Squares of spin sums for a Heisenberg magnet on a graph of seven sites and twelve bonds

Site i has spin sᵢ and spin vector Sᵢ (ħ = 1). Enclose the lowest eigenvalue E₀ of
  (a) H = S₁·S₂ + S₁·S₃ + S₁·S₄ + S₂·S₅ + S₂·S₆ + S₃·S₄ + S₃·S₇ + S₄·S₅ + S₄·S₆ + S₅·S₆ + S₅·S₇ + S₆·S₇, with all spins 2
  (b) H = 2S₁·S₂ + 2S₁·S₃ + S₁·S₄ + 3S₂·S₅ + 3S₂·S₆ + 2S₃·S₄ + 2S₃·S₇ + 3S₄·S₅ + 2S₄·S₆ + 2S₅·S₆ + S₅·S₇ + 3S₆·S₇, with all spins 1

Bounds are rounded outwards (lower ones down, upper ones up). Percentages come from the rounded numbers as printed, and those for product states are rounded up.

(a) Each Sᵢ² is a number, so any diagonal may be added to the matrix of couplings. The diagonal (3/2, 5/2, 3/2, 4, 2, 2, 3) makes it positive semidefinite:
  2H + (3/2)S₁² + (5/2)S₂² + (3/2)S₃² + 4S₄² + 2S₅² + 2S₆² + 3S₇² = (1/6)(3S₁ + 2S₂ + 2S₃ + 2S₄)² + (1/3)(S₃ + S₅ + S₆ + 3S₇)² + (1/18)(−4S₂ + 3S₃ + 2S₄ − 2S₅ − 2S₆)² + (1/117)(5S₂ + 11S₄ + 13S₅ + 4S₆)² + (1/221)(5S₂ + 11S₄ + 17S₆)² + (2/221)(−8S₂ + 13S₄)² + (1/26)S₂².
So E₀ ≥ −[(3/2)·6 + (5/2)·6 + (3/2)·6 + 4·6 + 2·6 + 2·6 + 3·6]/2 = −99/2 = −49.5. Not every square can vanish:
  (3S₁ + 2S₂ + 2S₃ + 2S₄)² ≥ 6. With A = S₁ and B = S₂ + S₃ + S₄ it equals 6(A + B)² + 3A² − 2B², which is least when A + B, A and B have the spins 0, 2 and 2.
  (S₃ + S₅ + S₆ + 3S₇)² ≥ 12. With A = S₃ + S₅ + S₆ and B = S₇ it equals 3(A + B)² − 2A² + 6B², which is least when the spins are 3, 5 and 2.
  (−8S₂ + 13S₄)² ≥ 566. With A = S₂ and B = S₄ it equals −104(A + B)² + 168A² + 273B², which is least when the spins are 4, 2 and 2.
  S₂² ≥ 6, as its spin is at least 2.
This adds [(1/6)·6 + (1/3)·12 + (2/221)·566 + (1/26)·6]/2, and E₀ ≥ −1507/34 ≥ −44.3236.

For an upper bound, take coherent spins in a plane, with sites 1 to 7 at 0°, 180°, 0°, 180°, 0°, 0°, 180°. Each bond gives its coupling times sᵢsⱼ times a cosine. Leaving out any zeros, ⟨H⟩ = 4·(−1) + 4 + 4·(−1) + 4·(−1) + 4·(−1) + 4·(−1) + 4·(−1) + 4·(−1) + 4·(−1) + 4 + 4·(−1) + 4·(−1) = −32. For classical vectors of lengths sᵢ the same identity gives H ≥ −33, so no product state is more than 3.2% deeper.

To do better, take the state with
  S₁ + S₃ + S₅ + S₆ (spin 8) and S₂ + S₄ + S₇ (spin 6) coupled to spin 2 up, with scalar product −54 and ⟨S₁ᶻ⟩ = ⟨S₃ᶻ⟩ = ⟨S₅ᶻ⟩ = ⟨S₆ᶻ⟩ = 3/2, ⟨S₂ᶻ⟩ = ⟨S₄ᶻ⟩ = ⟨S₇ᶻ⟩ = −4/3
In a group of sites at its largest spin p, Sᵢ acts as sᵢ/p times the group's spin, and an inner bond gives sᵢsⱼ. The moments follow from a rule: if spins p and q are coupled to total spin S with Sᶻ = S, the first has the mean z component [S(S+1) + p(p+1) − q(q+1)]/(2S + 2). This gives ⟨H⟩ = −9/2 + 4 − 9/2 − 9/2 − 9/2 − 9/2 − 9/2 − 9/2 − 9/2 + 4 − 9/2 − 9/2 = −37.

Hence −44.3236 ≤ E₀ ≤ −37, a gap of 20% of the trial energy's depth below the spectrum's mean (at 0).

(b) The diagonal (2, 8, 4, 7, 5, 6, 5) makes the couplings positive semidefinite:
  2H + 2S₁² + 8S₂² + 4S₃² + 7S₄² + 5S₅² + 6S₆² + 5S₇² = (1/2)(2S₁ + 2S₂ + 2S₃ + S₄)² + (1/2)(−2S₂ + 2S₃ + S₄ + 2S₇)² + (1/4)(4S₂ + 3S₅ + 3S₆ + 2S₇)² + (1/8)(−2S₄ − S₅ + 3S₆ + 4S₇)² + (11/8)(2S₄ + S₅ + S₆)² + (5/4)(S₅ − S₆)².
So E₀ ≥ −[2·2 + 8·2 + 4·2 + 7·2 + 5·2 + 6·2 + 5·2]/2 = −37. Also
  (2S₁ + 2S₂ + 2S₃ + S₄)² ≥ 2. With A = S₁ + S₂ + S₃ and B = S₄ it equals 2(A + B)² + 2A² − B², which is least when the spins are 1, 0 and 1.
  (2S₄ + S₅ + S₆)² ≥ 2. With A = S₄ and B = S₅ + S₆ it equals 2(A + B)² + 2A² − B², which is least when the spins are 0, 1 and 1.
  (S₅ − S₆)² ≥ 2. With A = S₅ and B = S₆ it equals −(A + B)² + 2A² + 2B², which is least when the spins are 2, 1 and 1.
This adds [(1/2)·2 + (11/8)·2 + (5/4)·2]/2, and E₀ ≥ −271/8 = −33.875.

For an upper bound, take coherent spins in a plane, with sites 1 to 7 at 0°, 210°, 60°, 210°, 30°, 30°, 210°. Then ⟨H⟩ = 2·(−√3/2) + 2·(1/2) − √3/2 + 3·(−1) + 3·(−1) + 2·(−√3/2) + 2·(−√3/2) + 3·(−1) + 2·(−1) + 2 − 1 + 3·(−1) = −12 − 7√3/2 ≤ −18.0621. For classical vectors the same identity gives H ≥ −37/2, so no product state is more than 2.5% deeper.

To do better, take the state with
  S₁ + S₃ + S₅ + S₆ (spin 4) and S₂ + S₄ + S₇ (spin 3) coupled to spin 1 up, with scalar product −15 and ⟨S₁ᶻ⟩ = ⟨S₃ᶻ⟩ = ⟨S₅ᶻ⟩ = ⟨S₆ᶻ⟩ = 5/8, ⟨S₂ᶻ⟩ = ⟨S₄ᶻ⟩ = ⟨S₇ᶻ⟩ = −1/2
This gives ⟨H⟩ = 2·(−5/4) + 2 − 5/4 + 3·(−5/4) + 3·(−5/4) + 2·(−5/4) + 2·(−5/4) + 3·(−5/4) + 2·(−5/4) + 2 − 5/4 + 3·(−5/4) = −47/2 = −23.5.

Hence −33.875 ≤ E₀ ≤ −23.5, a gap of 44% of the trial energy's depth below the spectrum's mean (at 0). Numerically (uncertified) E₀ ≈ −26.0409, so the lower bound has 76% of the slack.